Bounds along a uniform stretch of CHeH⁷⁺ (line)

Two electrons move in the continuum around fixed nuclei: C, H and He lie on a line in that order, with spacing R. In atomic units Ĥ = h₁ + h₂ + 1/r₁₂ + 14/R, with h = −∇²/2 − 6/r_C − 1/r_H − 2/r_He, and the last term of Ĥ is the Coulomb energy among the centres. A third electron is also added, with its own h and repulsions. The point group is C∞v, of whose rotations about the z axis only multiples of 45° are used to sort the states. Enclose the lowest singlet, triplet, doublet and quartet at R = 0.5, 0.8 and 1.5, and the two-electron levels between those sizes.

Bounds are rounded outwards (lower ones down, upper ones up), with a²L rounded down and the tangents' coefficients up. Gaps come from the printed numbers.

Certified lower bounds on the lowest few levels of h are:

R | 1σ | 2σ | 1π | 3σ
0.5 | −22.050 | −10.317 | −7.657 | −6.854
0.8 | −20.518 | −8.435 | −6.752 | −6.228
1.5 | −19.339 | −6.337 | −5.792 | −5.566

The electrons' repulsion is positive, so filling those levels gives a lower bound, called bare. Bazley's bound restores part of the repulsion, by the Cauchy–Schwarz inequality 1/r₁₂ ≥ (Q r₁₂ Q)⁻¹ on a set Q of orbital pairs. Correlated Gaussians give the upper bound. If that lies below Bazley's bound ρ on the next level of the same symmetry (or a later one, if several are treated together), their residual, weighted by the inverse kinetic energy, gives a third lower bound (Temple and Lehmann). The lowest singlet has no node and so is totally symmetric, while for other spins the lower bounds are taken over every symmetry and Gaussians are tried in the likeliest. The leading configurations' weights are uncertified. These first tables omit the Coulomb energy among the centres, and give in brackets the gap to the upper bound as a share of the trial function's mean electron repulsion W.

R | lowest singlet found | W | bare | Bazley | ρ | best enclosure
0.5 | ¹Σ⁺ (1σ)² 99% | 3.426 | −44.100 | −40.851 (9.9%) | −30.87 | [−40.5124724, −40.5124097] (0.0018%)
0.8 | ¹Σ⁺ (1σ)² 99% | 3.432 | −41.036 | −37.802 (11%) | −27.759 | [−37.4334803, −37.4334603] (0.00058%)
1.5 | ¹Σ⁺ (1σ)² 99% | 3.438 | −38.678 | −35.327 (7.3%) | −24.519 | [−35.0750558, −35.0750087] (0.0014%)

R | lowest triplet found | W | bare | Bazley | ρ | best enclosure
0.5 | ³Σ⁺ 1σ 2σ 99% | 1.285 | −32.367 | −31.057 (1.6%) | −27.67 | [−31.036965, −31.036699] (0.021%)
0.8 | ³Σ⁺ 1σ 2σ 97% | 1.044 | −28.953 | −27.855 (1.9%) | −25.631 | [−27.835218, −27.834845] (0.036%)
1.5 | ³Σ⁺ 1σ 2σ 94%, 1σ 4σ 3% | 0.972 | −25.676 | −24.612 (1.2%) | −23.765 | [−24.60190, −24.60064] (0.13%)

R | lowest doublet found | W | bare | Bazley | ρ | best enclosure
0.5 | ²Σ⁺ | 5.931 | −54.417 | −48.531 (6.5%) | −45.28 | [−48.1601, −48.1436] (0.28%)
0.8 | ²Σ⁺ | 5.304 | −49.471 | −44.123 (7.5%) | −41.99 | [−43.7458, −43.7269] (0.36%)
1.5 | ²Σ⁺ | 4.811 | −45.015 | −39.730 (5.4%) | −39.21 | [−39.591, −39.468] (2.6%)

R | lowest quartet found | W | bare | Bazley | ρ | best enclosure
0.5 | ⁴Π | 3.547 | −40.024 | −36.339 (1.9%) | −33.96 | [−36.3200, −36.2722] (1.3%)
0.8 | ⁴Π | 3.012 | −35.705 | −32.496 (2.1%) | −30.68 | [−32.496, −32.433] (2.1%)
1.5 | ⁴Σ⁺ | 1.940 | −31.468 | −28.536 (1.2%) | −28.388 | [−28.536, −28.513] (1.2%)

The other symmetries are above −32.231 at R = 0.8 and above −28.439 at 1.5, so ⁴Π and ⁴Σ⁺ cross between those sizes.

R | triplet − singlet with Bazley's bounds | with the best
0.5 | [9.4554097, 9.814301] | [9.4754447, 9.4757734]
0.8 | [9.5784603, 9.967155] | [9.5982423, 9.5986353]
1.5 | [10.4630087, 10.72636] | [10.4731087, 10.4744158]

Scaling lengths by R turns R²Ĥ into a kinetic energy plus R times a fixed potential, so for the total energy R²E is concave. At each size a, adding the centres' unrounded energy gives totals L ≤ E ≤ U. Chords of a²L bound R²E from below, and the trial function, of kinetic energy T, gives the tangent a²T + a(U − T)R from above. U is raised by 0.0001, which covers the rounding of T for R ≥ a/2.

a | singlet [L, U] | T | a²L | tangent | halfway to the next size
0.5 | [−12.5125, −12.5123] | 32.3200 | −3.1282 | 8.0800 − 22.4161R | E(0.65) ∈ [−18.8, −15.3]
0.8 | [−19.9335, −19.9333] | 32.3321 | −12.7575 | 20.6926 − 41.8123R | E(1.15) ∈ [−26.8, −20.7]
1.5 | [−25.7418, −25.7415] | 32.3997 | −57.9191 | 72.8994 − 87.2118R | —

a | triplet [L, U] | T | a²L | tangent | halfway to the next size
0.5 | [−3.0370, −3.0365] | 23.8194 | −0.7593 | 5.9549 − 13.4279R | E(0.65) ∈ [−8.8, −6.5]
0.8 | [−10.3353, −10.3347] | 21.5952 | −6.6146 | 13.8210 − 25.5439R | E(1.15) ∈ [−15.5, −11.7]
1.5 | [−15.2686, −15.2672] | 20.6677 | −34.3544 | 46.5024 − 53.9023R | —